# Ruling out fractional charges with products of consecutive integers: 5 electrons in 5 orbitals of H₂B···H···OCH₃ with H1 1.17 Å from B and 2.25 Å from O

The reacting complex H₂B···H···OCH₃, with H1 1.17 Å from B and 2.25 Å from O, in a straight line. Its heavy atoms lie in the xy plane. We keep 5 electrons in 5 atom-centred combinations of ROHF/cc-pVDZ orbitals of the doublet, and freeze the other 20. They are 1 = s(H1), 2 = sp(B→H1), 3 = pz(O), 4 = p(O), 5 = pz(B). Only h_pp and the Coulomb integrals (pp|qq) are kept, with the mean field of the other repulsion integrals included in h.

H = Σ h_pq E_pq + ½ Σ (pq|rs) (E_pq E_rs − δ_qr E_ps), where E_pq = a†_p↑ a_q↑ + a†_p↓ a_q↓. It is defined by these rounded integrals, in millihartree, with h_pq = h_qp and (pq|rs) = (qp|rs) = (rs|pq). Any others are zero.
h11 = −1565, h22 = −1237, h33 = −2397, h44 = −2414, h55 = −1145
(11|11) = 848, (11|22) = 466, (11|33) = 239, (11|44) = 250, (11|55) = 342, (22|22) = 625, (22|33) = 167, (22|44) = 171, (22|55) = 483, (33|33) = 776, (33|44) = 699, (33|55) = 149, (44|44) = 777, (44|55) = 151, (55|55) = 481

Proved bounds with decimals are rounded down, and the gaps between bounds come from the printed numbers. Means, estimates and other approximate numbers below are rounded one at a time, so a list of them can miss its exact total in the last digit, and one that shows as zero may just be small. The bounds and gains that are used to compare choices come from unrounded coefficients, so a proof with rounded ones can differ from them. Choices that are combined are tuned again together, so their gains do not simply add.

With no hopping, H depends only on the occupations n_p, which are 0, 1 or 2 and add up to 5:
H = Σ h_pp n_p + ½ Σ (pp|pp) n_p (n_p − 1) + Σ_{p<q} (pp|qq) n_p n_q.
Its lowest value E belongs to the best way of assigning whole electrons to the atoms' orbitals. Finding that is hard in general, and a lower bound that is to stay tight as a real molecule's bonds are pulled apart has to solve a problem of this type. The aim is to prove which assignment is best without listing them all.

## Letting the occupations be any real numbers

Eliminate n5 with the total, and complete the square in each of the others. The weights are all positive, and the constant that is left gives E ≥ −6252.8. All the squares vanish when every orbital has the same potential, as in electronegativity equalization, which happens at
n ≈ (0.90, −0.06, 1.53, 1.58, 1.06).

## A good assignment

Rounding these so as to keep their total gives the occupations 10121, with the energy −6228. Now try moving one electron at a time.
From 10121, the best moves change the energy by 239 for 1 → 2, 271 for 1 → 5, 3 for 4 → 3 and 90 for 5 → 2. None of them lowers it, so E ≤ −6228.

## Using that they are integers

Any sum q of occupations, with signs, is an integer, so (q − k)(q − k − 1) ≥ 0 for every integer k. Products of any two of the n_p and 2 − n_p are nonnegative too. We may subtract positive multiples of these from H, so long as its quadratic part stays positive, and complete the squares again. A product can help only if it is negative where the bound is now reached. And if the proof is to be exact, the product must be zero for the best assignment.

So in each round we use the unrounded occupations to evaluate (q − k)(q − k − 1) for every short sum q, with the k that makes it lowest, and every product of two of the n_p and 2 − n_p. Each table below has up to ten of the negative ones, picked to favour those that are short, strongly negative, and zero for our assignment. Rounding their tuned multiples can make the quadratic part negative, so we try five choices of safety margin and number of decimals, and keep the first whose bound rounds up to the highest integer.

## Round 1

With sums of up to three occupations, there are 110 products to choose from.

| product | its value there | gain, if it alone is added (computed) |
| --- | --- | --- |
| (n3 − 1)(n3 − 2) | −0.25 | 17 |
| (n4 − 1)(n4 − 2) | −0.24 | 13 |
| (n1 + n3 − 2)(n1 + n3 − 3) | −0.24 | 11 |
| (n1 + n4 − 2)(n1 + n4 − 3) | −0.25 | 14 |
| (n2 + n3 − 1)(n2 + n3 − 2) | −0.25 | 7 |
| (n2 + n4 − 1)(n2 + n4 − 2) | −0.25 | 7 |
| (n3 + n5 − 2)(n3 + n5 − 3) | −0.24 | 6 |
| (n3 − n5)(n3 − n5 − 1) | −0.25 | 7 |
| (n4 + n5 − 2)(n4 + n5 − 3) | −0.23 | 5 |
| (n4 − n5)(n4 − n5 − 1) | −0.25 | 7 |

Each of these is zero for 10121.

Tuning all the multiples together, and leaving out those that add little, subtract
39.2(n1 + n4 − 2)(n1 + n4 − 3) + 20.3(n2 + n4 − 1)(n2 + n4 − 2) + 16.7(n3 − n5)(n3 − n5 − 1)
Completing the squares exactly then gives E ≥ −6233.8.

## Round 2

With the best multiples, the squares now vanish at n ≈ (0.93, −0.07, 1.04, 2.07, 1.04).

| product | its value there | gain, if it alone is added (computed) |
| --- | --- | --- |
| (n4 − 2)(n4 − 3) | −0.06 | 0 |
| n1 (n1 − 1) | −0.07 | 2 |
| n2 (n2 + 1) | −0.06 | 0 |
| (n1 + n2)(n1 + n2 − 1) | −0.12 | 1 |
| (n1 − n4 + 2)(n1 − n4 + 1) | −0.11 | 0 |
| (n2 − n4 + 3)(n2 − n4 + 2) | −0.11 | 0 |
| (n3 + n4 − 3)(n3 + n4 − 4) | −0.09 | 4 |
| (n4 + n5 − 3)(n4 + n5 − 4) | −0.09 | 0 |
| (n1 + n2 − n4 + 2)(n1 + n2 − n4 + 1) | −0.16 | 0 |
| (n1 + n2 − n5 + 1)(n1 + n2 − n5) | −0.14 | 0 |

Each of these is zero for 10121.

Tuning all the multiples together, and leaving out those that add little, subtract in all
43(n1 + n4 − 2)(n1 + n4 − 3) + 17(n2 + n4 − 1)(n2 + n4 − 2) + 15(n3 − n5)(n3 − n5 − 1) + 18(n1 + n2)(n1 + n2 − 1) + 85(n3 + n4 − 3)(n3 + n4 − 4)
Completing the squares exactly then gives E ≥ −6228.1.

## Result

Every assignment has an integer energy, so the bound can be rounded up. That proves that E = −6228 exactly for this Hamiltonian, and that no assignment is better than 10121. Letting the occupations be any real numbers made the first bound too low by about 25 millihartree.

# The same method for 8 electrons in 7 orbitals of malononitrile with its C3–C4 bond stretched to 3.60 Å

Malononitrile (C₃H₂N₂, SMILES N#CCC#N, with its heavy atoms numbered from the left), with its C3–C4 bond stretched from 1.45 to 3.60 Å. Bond lengths in Å: C4–N5 1.14; C3–H7 1.10. We keep 8 electrons in 7 atom-centred combinations of RHF/6-31G* orbitals, and freeze the other 26. They are 1 = p(C3→C4), 2 = sp(C4→C3), 3 = sp(C3→H7), 4 = s(H7), 5 = sp(N5), 6 = pz(C4), 7 = pz(N5). Only h_pp and the Coulomb integrals (pp|qq) are kept, with the mean field of the other repulsion integrals included in h.

H = Σ h_pq E_pq + ½ Σ (pq|rs) (E_pq E_rs − δ_qr E_ps), where E_pq = a†_p↑ a_q↑ + a†_p↓ a_q↓. It is defined by these rounded integrals, in millihartree, with h_pq = h_qp and (pq|rs) = (qp|rs) = (rs|pq). Any others are zero.
h11 = −2029, h22 = −2570, h33 = −2188, h44 = −1780, h55 = −2968, h66 = −2507, h77 = −2849
(11|11) = 563, (11|22) = 193, (11|33) = 572, (11|44) = 352, (11|55) = 114, (11|66) = 161, (11|77) = 123, (22|22) = 612, (22|33) = 173, (22|44) = 146, (22|55) = 255, (22|66) = 536, (22|77) = 299, (33|33) = 811, (33|44) = 499, (33|55) = 103, (33|66) = 143, (33|77) = 110, (44|44) = 823, (44|55) = 94, (44|66) = 126, (44|77) = 100, (55|55) = 762, (55|66) = 320, (55|77) = 654, (66|66) = 626, (66|77) = 385, (77|77) = 744

With no hopping, H depends only on the occupations n_p, which are 0, 1 or 2 and add up to 8:
H = Σ h_pp n_p + ½ Σ (pp|pp) n_p (n_p − 1) + Σ_{p<q} (pp|qq) n_p n_q.
Its lowest value E belongs to the best way of assigning whole electrons to the atoms' orbitals.

## Letting the occupations be any real numbers

Eliminate n7 with the total, and complete the square in each of the others. The weights are all positive, and the constant that is left gives E ≥ −12332.0. All the squares vanish when every orbital has the same potential, as in electronegativity equalization, which happens at
n ≈ (0.82, 2.44, 1.09, 0.65, 2.66, −0.09, 0.43).

## A good assignment

Rounding these so as to keep their total gives the occupations 1211201, with the energy −12220. Now try moving one electron at a time.
From 1211201, the best moves change the energy by 152 for 1 → 3, 121 for 2 → 6, 78 for 3 → 1 and 192 for 4 → 1. None of them lowers it, so E ≤ −12220.

## Round 1

With sums of up to four occupations, there are 560 products to choose from.

| product | its value there | gain, if it alone is added (computed) |
| --- | --- | --- |
| (n2 − 2)(n2 − 3) | −0.25 | 14 |
| (n5 − 2)(n5 − 3) | −0.23 | 11 |
| n1 (n1 − 1) | −0.15 | 3 |
| n2 (2 − n5) | −1.60 | 41 |
| n4 (n4 − 1) | −0.23 | 33 |
| n5 (2 − n5) | −1.75 | 41 |
| n7 (n7 − 1) | −0.24 | 14 |
| (n1 + n4 − 1)(n1 + n4 − 2) | −0.25 | 14 |
| (n1 + n5 − 3)(n1 + n5 − 4) | −0.25 | 10 |
| (n3 + n7 − 1)(n3 + n7 − 2) | −0.25 | 10 |

Each of these is zero for 1211201.

Tuning all the multiples together, and leaving out those that add little, subtract
62(n2 − 2)(n2 − 3) + 31 n1 (n1 − 1) + 190 n4 (n4 − 1) + 52 n5 (2 − n5) + 29(n3 + n7 − 1)(n3 + n7 − 2)
Completing the squares exactly then gives E ≥ −12241.3.

## Round 2

With the best multiples the quadratic part becomes flat in some directions, so the bound is now reached on a whole line or plane, and what matters is a product's mean over a distribution there. The distribution that the products so far can't rule out has means and variances of about
(0.95, 2.07, 0.84, 0.99, 2.00, 0.13, 1.02) and (0.04, 0.06, 0.05, 0.01, 0.00, 0.05, 0.02).

| product | its mean there | gain, if it alone is added (computed) |
| --- | --- | --- |
| n3 (n3 − 1) | −0.09 | 2 |
| n6 (n6 − 1) | −0.06 | 0 |
| (n1 + n3 − 1)(n1 + n3 − 2) | −0.16 | 8 |
| (n1 − n6)(n1 − n6 − 1) | −0.14 | 1 |
| (n2 + n6 − 2)(n2 + n6 − 3) | −0.16 | 8 |
| (n2 − n3 − 1)(n2 − n3 − 2) | −0.17 | 2 |
| (n3 + n4 − 1)(n3 + n4 − 2) | −0.13 | 3 |
| (n3 − n7 + 1)(n3 − n7) | −0.14 | 2 |
| (n6 + n7 − 1)(n6 + n7 − 2) | −0.12 | 0 |
| (n2 + n6 − n3 − 1)(n2 + n6 − n3 − 2) | −0.19 | 10 |

Each of these is zero for 1211201.

Tuning all the multiples together, and leaving out those that add little, subtract in all
53.2(n2 − 2)(n2 − 3) + 23.9 n1 (n1 − 1) + 207.5 n4 (n4 − 1) + 76.2 n5 (2 − n5) + 68.5(n1 + n3 − 1)(n1 + n3 − 2) + 89.9(n2 + n6 − 2)(n2 + n6 − 3) + 33.6(n3 + n4 − 1)(n3 + n4 − 2) + 26.5(n3 − n7 + 1)(n3 − n7) + 13.2(n6 + n7 − 1)(n6 + n7 − 2)
Completing the squares exactly then gives E ≥ −12220.3.

## Result

Every assignment has an integer energy, so the bound can be rounded up. That proves that E = −12220 exactly for this Hamiltonian, and that no assignment is better than 1211201. Letting the occupations be any real numbers made the first bound too low by about 112 millihartree.

# The same method for the valence electrons of NiH₂

NiH₂, linear at the metal. It lies along z. Bond lengths in Å: Ni–H2, Ni–H3 1.52. We keep 12 electrons in 8 atom-centred combinations of ROHF/def2-SVP orbitals of the triplet, and freeze the other 18. They are 1 = dδ(Ni), 2 = dyz(Ni), 3 = dxz(Ni), 4 = s(Ni), 5 = s(H2), 6 = s(H3), 7 = dδ′(Ni), 8 = dz²(Ni). Only h_pp and the Coulomb integrals (pp|qq) are kept, with the mean field of the other repulsion integrals included in h.

H = Σ h_pq E_pq + ½ Σ (pq|rs) (E_pq E_rs − δ_qr E_ps), where E_pq = a†_p↑ a_q↑ + a†_p↓ a_q↓. It is defined by these rounded integrals, in units of 5 millihartree, with h_pq = h_qp and (pq|rs) = (qp|rs) = (rs|pq). Any others are zero.
h11 = −1757, h22 = −1763, h33 = −1763, h44 = −977, h55 = −809, h66 = −809, h77 = −1769, h88 = −1652
(11|11) = 205, (11|22) = 189, (11|33) = 189, (11|44) = 94, (11|55) = 66, (11|66) = 66, (11|77) = 198, (11|88) = 172, (22|22) = 205, (22|33) = 189, (22|44) = 95, (22|55) = 69, (22|66) = 69, (22|77) = 190, (22|88) = 178, (33|33) = 205, (33|44) = 95, (33|55) = 69, (33|66) = 69, (33|77) = 190, (33|88) = 178, (44|44) = 68, (44|55) = 58, (44|66) = 58, (44|77) = 95, (44|88) = 92, (55|55) = 128, (55|66) = 40, (55|77) = 66, (55|88) = 67, (66|66) = 128, (66|77) = 66, (66|88) = 67, (77|77) = 208, (77|88) = 173, (88|88) = 173

With no hopping, H depends only on the occupations n_p, which are 0, 1 or 2 and add up to 12:
H = Σ h_pp n_p + ½ Σ (pp|pp) n_p (n_p − 1) + Σ_{p<q} (pp|qq) n_p n_q.
Its lowest value E belongs to the best way of assigning whole electrons to the atoms' orbitals.

## Letting the occupations be any real numbers

Eliminate n8 with the total, and complete the square in each of the others. The weights are all positive, and the constant that is left gives E ≥ −9411.20. All the squares vanish when every orbital has the same potential, as in electronegativity equalization, which happens at
n ≈ (1.57, 1.24, 1.24, −0.31, 1.78, 1.78, 1.95, 2.74).

## A good assignment

Rounding these so as to keep their total gives the occupations 21102222, with the energy −9383. Now try moving one electron at a time.
From 21102222, the best moves change the energy by 2 for 1 → 2, 2 for 1 → 3, 6 for 7 → 2 and 6 for 7 → 3. None of them lowers it, so E ≤ −9383.

## Round 1

With sums of up to four occupations, there are 968 products to choose from.

| product | its value there | gain, if it alone is added (computed) |
| --- | --- | --- |
| (2 − n4)(2 − n8) | −1.70 | 2.8 |
| (n1 − 1)(n1 − 2) | −0.25 | 1.3 |
| (n2 − 1)(n2 − 2) | −0.18 | 0.5 |
| (n3 − 1)(n3 − 2) | −0.18 | 0.5 |
| (n5 − 1)(n5 − 2) | −0.17 | 1.8 |
| (n6 − 1)(n6 − 2) | −0.17 | 1.8 |
| (n8 − 2)(n8 − 3) | −0.19 | 0.4 |
| n4 (n4 + 1) | −0.21 | 0.7 |
| n8 (2 − n8) | −2.02 | 2.8 |
| (n2 + n3 − 2)(n2 + n3 − 3) | −0.25 | 1.1 |

Each of these is zero for 21102222.

Tuning all the multiples together, and leaving out those that add little, subtract
3.1(2 − n4)(2 − n8) + 8(n2 − 1)(n2 − 2) + 7.9(n3 − 1)(n3 − 2) + 12.1(n5 − 1)(n5 − 2) + 12.1(n6 − 1)(n6 − 2) + 5.3 n4 (n4 + 1)
Completing the squares exactly then gives E ≥ −9400.07.

## Round 2

With the best multiples the quadratic part becomes flat in some directions, so the bound is now reached on a whole line or plane, and what matters is a product's mean over a distribution there. The distribution that the products so far can't rule out has means and variances of about
(1.58, 1.56, 1.56, −0.66, 1.97, 1.97, 2.01, 2.02) and (0.00, 0.25, 0.25, 0.23, 0.03, 0.03, 0.00, 0.01).

| product | its mean there | gain, if it alone is added (computed) |
| --- | --- | --- |
| (n1 − 1)(n1 − 2) | −0.24 | 1.0 |
| n4 (2 − n4) | −1.97 | 10.5 |
| n4 n5 | −1.37 | 9.0 |
| (n1 + n5 − 3)(n1 + n5 − 4) | −0.23 | 0.6 |
| (n1 + n6 − 3)(n1 + n6 − 4) | −0.23 | 0.6 |
| (n1 + n7 − 3)(n1 + n7 − 4) | −0.24 | 0.7 |
| (n1 + n8 − 3)(n1 + n8 − 4) | −0.23 | 0.1 |
| (n1 − n5 + 1)(n1 − n5) | −0.21 | 0.3 |
| (n1 − n7 + 1)(n1 − n7) | −0.24 | 0.4 |
| (n1 − n8 + 1)(n1 − n8) | −0.24 | 0.3 |

Each of these is zero for 21102222.

Tuning all the multiples together, and leaving out those that add little, subtract in all
2.9(2 − n4)(2 − n8) + 7.9(n2 − 1)(n2 − 2) + 7.9(n3 − 1)(n3 − 2) + 43.9(n5 − 1)(n5 − 2) + 43.9(n6 − 1)(n6 − 2) + 4.4(n1 − 1)(n1 − 2) + 10 n4 (2 − n4)
Completing the squares exactly then gives E ≥ −9388.05.

## Round 3

With the best multiples the quadratic part becomes flat in some directions, so the bound is now reached on a whole line or plane, and what matters is a product's mean over a distribution there. The distribution that the products so far can't rule out has means and variances of about
(1.80, 1.32, 1.32, 0.00, 1.83, 1.84, 1.87, 2.02) and (0.16, 0.22, 0.22, 0.01, 0.14, 0.14, 0.00, 0.19).

| product | its mean there | gain, if it alone is added (computed) |
| --- | --- | --- |
| (n7 − 1)(n7 − 2) | −0.11 | 0.1 |
| (n1 − n8 + 1)(n1 − n8) | −0.17 | 0.1 |
| (n2 + n8 − 3)(n2 + n8 − 4) | −0.14 | 0.0 |
| (n3 + n8 − 3)(n3 + n8 − 4) | −0.14 | 0.0 |
| (n5 + n6 − 3)(n5 + n6 − 4) | −0.21 | 0.8 |
| (n1 + n7 − n8 − 1)(n1 + n7 − n8 − 2) | −0.22 | 0.3 |
| (n4 + n5 + n6 − 3)(n4 + n5 + n6 − 4) | −0.22 | 4.7 |
| (n5 + n6 + n7 − 5)(n5 + n6 + n7 − 6) | −0.22 | 0.3 |
| (n1 + n2 + n3 + n8 − 6)(n1 + n2 + n3 + n8 − 7) | −0.24 | 0.6 |
| (n4 + n5 + n6 + n7 − 5)(n4 + n5 + n6 + n7 − 6) | −0.24 | 0.6 |

Each of these is zero for 21102222.

Tuning all the multiples together, and leaving out those that add little, subtract in all
5.4(n2 − 1)(n2 − 2) + 5.4(n3 − 1)(n3 − 2) + 43.7(n5 − 1)(n5 − 2) + 43.7(n6 − 1)(n6 − 2) + 5.2(n1 − 1)(n1 − 2) + 10.9 n4 (2 − n4) + 1.4(n7 − 1)(n7 − 2) + 2.3(n2 + n8 − 3)(n2 + n8 − 4) + 2.3(n3 + n8 − 3)(n3 + n8 − 4) + 3.1(n5 + n6 − 3)(n5 + n6 − 4) + 25.5(n4 + n5 + n6 − 3)(n4 + n5 + n6 − 4)
Completing the squares exactly then gives E ≥ −9383.33.

## Result

Every assignment has an integer energy, so the bound can be rounded up. That proves that E = −9383 exactly for this Hamiltonian, and that no assignment is better than 21102222. Letting the occupations be any real numbers made the first bound too low by about 141 millihartree.

# The same method for the valence electrons of NiH₂ with its Ni–H3 bond stretched to 3.20 Å

NiH₂, linear at the metal, with its Ni–H3 bond stretched from 1.52 to 3.20 Å. It lies along z. Bond lengths in Å: Ni–H2 1.52. We keep 12 electrons in 8 atom-centred combinations of ROHF/def2-SVP orbitals of the triplet, and freeze the other 18. They are 1 = dxy(Ni), 2 = dyz(Ni), 3 = dxz(Ni), 4 = s(Ni), 5 = s(H2), 6 = dx²−y²(Ni), 7 = s(H3), 8 = dz²(Ni). Only h_pp and the Coulomb integrals (pp|qq) are kept, with the mean field of the other repulsion integrals included in h.

H = Σ h_pq E_pq + ½ Σ (pq|rs) (E_pq E_rs − δ_qr E_ps), where E_pq = a†_p↑ a_q↑ + a†_p↓ a_q↓. It is defined by these rounded integrals, in units of 5 millihartree, with h_pq = h_qp and (pq|rs) = (qp|rs) = (rs|pq). Any others are zero.
h11 = −1693, h22 = −1703, h33 = −1703, h44 = −876, h55 = −782, h66 = −1693, h77 = −458, h88 = −1641
(11|11) = 193, (11|22) = 178, (11|33) = 178, (11|44) = 83, (11|55) = 65, (11|66) = 185, (11|77) = 33, (11|88) = 169, (22|22) = 194, (22|33) = 179, (22|44) = 84, (22|55) = 68, (22|66) = 178, (22|77) = 33, (22|88) = 175, (33|33) = 194, (33|44) = 84, (33|55) = 68, (33|66) = 178, (33|77) = 33, (33|88) = 175, (44|44) = 61, (44|55) = 54, (44|66) = 83, (44|77) = 34, (44|88) = 83, (55|55) = 131, (55|66) = 65, (55|77) = 23, (55|88) = 67, (66|66) = 193, (66|77) = 33, (66|88) = 169, (77|77) = 126, (77|88) = 33, (88|88) = 176

With no hopping, H depends only on the occupations n_p, which are 0, 1 or 2 and add up to 12:
H = Σ h_pp n_p + ½ Σ (pp|pp) n_p (n_p − 1) + Σ_{p<q} (pp|qq) n_p n_q.
Its lowest value E belongs to the best way of assigning whole electrons to the atoms' orbitals.

## Letting the occupations be any real numbers

Eliminate n8 with the total, and complete the square in each of the others. The weights are all positive, and the constant that is left gives E ≥ −9151.27. All the squares vanish when every orbital has the same potential, as in electronegativity equalization, which happens at
n ≈ (1.66, 1.79, 1.79, 0.45, 1.39, 1.66, 1.28, 1.98).

## A good assignment

Rounding these so as to keep their total gives the occupations 22201212, with the energy −9081. Now try moving one electron at a time.
From 22201212, the best moves change the energy by −55 for 1 → 4, −50 for 2 → 4, −50 for 3 → 4 and −55 for 6 → 4. Take 1 → 4.
From 12211212, the best moves change the energy by 5 for 2 → 1, 5 for 3 → 1, 0 for 6 → 1 and 7 for 8 → 1. None of them lowers it, so E ≤ −9136.

## Round 1

With sums of up to four occupations, there are 968 products to choose from.

| product | its value there | gain, if it alone is added (computed) |
| --- | --- | --- |
| (n1 − 1)(n1 − 2) | −0.22 | 0.8 |
| (n2 − 1)(n2 − 2) | −0.16 | 0.3 |
| (n3 − 1)(n3 − 2) | −0.16 | 0.3 |
| (n5 − 1)(n5 − 2) | −0.24 | 6.2 |
| (n6 − 1)(n6 − 2) | −0.22 | 0.8 |
| (n7 − 1)(n7 − 2) | −0.20 | 4.3 |
| n4 (n4 − 1) | −0.25 | 2.1 |
| (n1 + n2 − 3)(n1 + n2 − 4) | −0.25 | 0.9 |
| (n1 + n3 − 3)(n1 + n3 − 4) | −0.25 | 0.9 |
| (n2 + n6 − 3)(n2 + n6 − 4) | −0.25 | 0.9 |

Each of these is zero for 12211212.

Tuning all the multiples together, and leaving out those that add little, subtract
3.9(n1 − 1)(n1 − 2) + 3.6(n2 − 1)(n2 − 2) + 3.6(n3 − 1)(n3 − 2) + 29.8(n5 − 1)(n5 − 2) + 3.9(n6 − 1)(n6 − 2) + 28.4(n7 − 1)(n7 − 2)
Completing the squares exactly then gives E ≥ −9138.88.

## Round 2

With the best multiples the quadratic part becomes flat in some directions, so the bound is now reached on a whole line or plane, and what matters is a product's mean over a distribution there. The distribution that the products so far can't rule out has means and variances of about
(1.56, 2.00, 2.00, 1.26, 1.00, 1.56, 1.00, 1.62) and (0.25, 0.00, 0.00, 0.00, 0.00, 0.25, 0.00, 0.00).

| product | its mean there | gain, if it alone is added (computed) |
| --- | --- | --- |
| (n4 − 1)(n4 − 2) | −0.19 | 0.6 |
| (n8 − 1)(n8 − 2) | −0.24 | 0.8 |
| (n2 + n8 − 3)(n2 + n8 − 4) | −0.24 | 0.9 |
| (n2 − n8)(n2 − n8 − 1) | −0.24 | 0.3 |
| (n3 + n8 − 3)(n3 + n8 − 4) | −0.24 | 0.9 |
| (n3 − n8)(n3 − n8 − 1) | −0.24 | 0.3 |
| (n5 + n8 − 2)(n5 + n8 − 3) | −0.24 | 0.6 |
| (n5 − n8 + 1)(n5 − n8) | −0.24 | 0.7 |
| (n7 + n8 − 2)(n7 + n8 − 3) | −0.24 | 0.7 |
| (n7 − n8 + 1)(n7 − n8) | −0.24 | 0.8 |

Each of these is zero for 12211212.

Tuning all the multiples together, and leaving out those that add little, subtract in all
3.9(n1 − 1)(n1 − 2) + 4(n2 − 1)(n2 − 2) + 4(n3 − 1)(n3 − 2) + 31.8(n5 − 1)(n5 − 2) + 3.9(n6 − 1)(n6 − 2) + 32.4(n7 − 1)(n7 − 2) + 2.7(n4 − 1)(n4 − 2) + 3.4(n2 + n8 − 3)(n2 + n8 − 4) + 3.4(n3 + n8 − 3)(n3 + n8 − 4)
Completing the squares exactly then gives E ≥ −9137.08.

## Round 3

With the best multiples the quadratic part becomes flat in some directions, so the bound is now reached on a whole line or plane, and what matters is a product's mean over a distribution there. The distribution that the products so far can't rule out has means and variances of about
(1.44, 1.99, 1.99, 1.13, 1.02, 1.44, 1.01, 1.98) and (0.25, 0.01, 0.01, 0.11, 0.02, 0.25, 0.01, 0.03).

| product | its mean there | gain, if it alone is added (computed) |
| --- | --- | --- |
| (n1 + n6 − 2)(n1 + n6 − 3) | −0.10 | 0.1 |
| (n4 + n5 − 2)(n4 + n5 − 3) | −0.10 | 0.4 |
| (n4 + n8 − 3)(n4 + n8 − 4) | −0.07 | 0.1 |
| (n1 + n2 + n6 − 4)(n1 + n2 + n6 − 5) | −0.10 | 0.0 |
| (n1 + n3 + n6 − 4)(n1 + n3 + n6 − 5) | −0.10 | 0.0 |
| (n4 + n5 + n7 − 3)(n4 + n5 + n7 − 4) | −0.13 | 1.0 |
| (n4 + n5 + n8 − 4)(n4 + n5 + n8 − 5) | −0.12 | 0.1 |
| (n4 + n7 + n8 − 4)(n4 + n7 + n8 − 5) | −0.10 | 0.1 |
| (n1 + n6 − n4 − n5)(n1 + n6 − n4 − n5 − 1) | −0.17 | 0.2 |
| (n1 + n6 − n4 − n8 + 1)(n1 + n6 − n4 − n8) | −0.15 | 0.1 |

Each of these is zero for 12211212.

Tuning all the multiples together, and leaving out those that add little, subtract in all
3(n1 − 1)(n1 − 2) + 3(n2 − 1)(n2 − 2) + 3(n3 − 1)(n3 − 2) + 32(n5 − 1)(n5 − 2) + 3(n6 − 1)(n6 − 2) + 34(n7 − 1)(n7 − 2) + 3(n2 + n8 − 3)(n2 + n8 − 4) + 3(n3 + n8 − 3)(n3 + n8 − 4) + 14(n4 + n5 + n7 − 3)(n4 + n5 + n7 − 4)
Completing the squares exactly then gives E ≥ −9136.96.

## Result

Every assignment has an integer energy, so the bound can be rounded up. That proves that E = −9136 exactly for this Hamiltonian, and that no assignment is better than 12211212. Letting the occupations be any real numbers made the first bound too low by about 76 millihartree.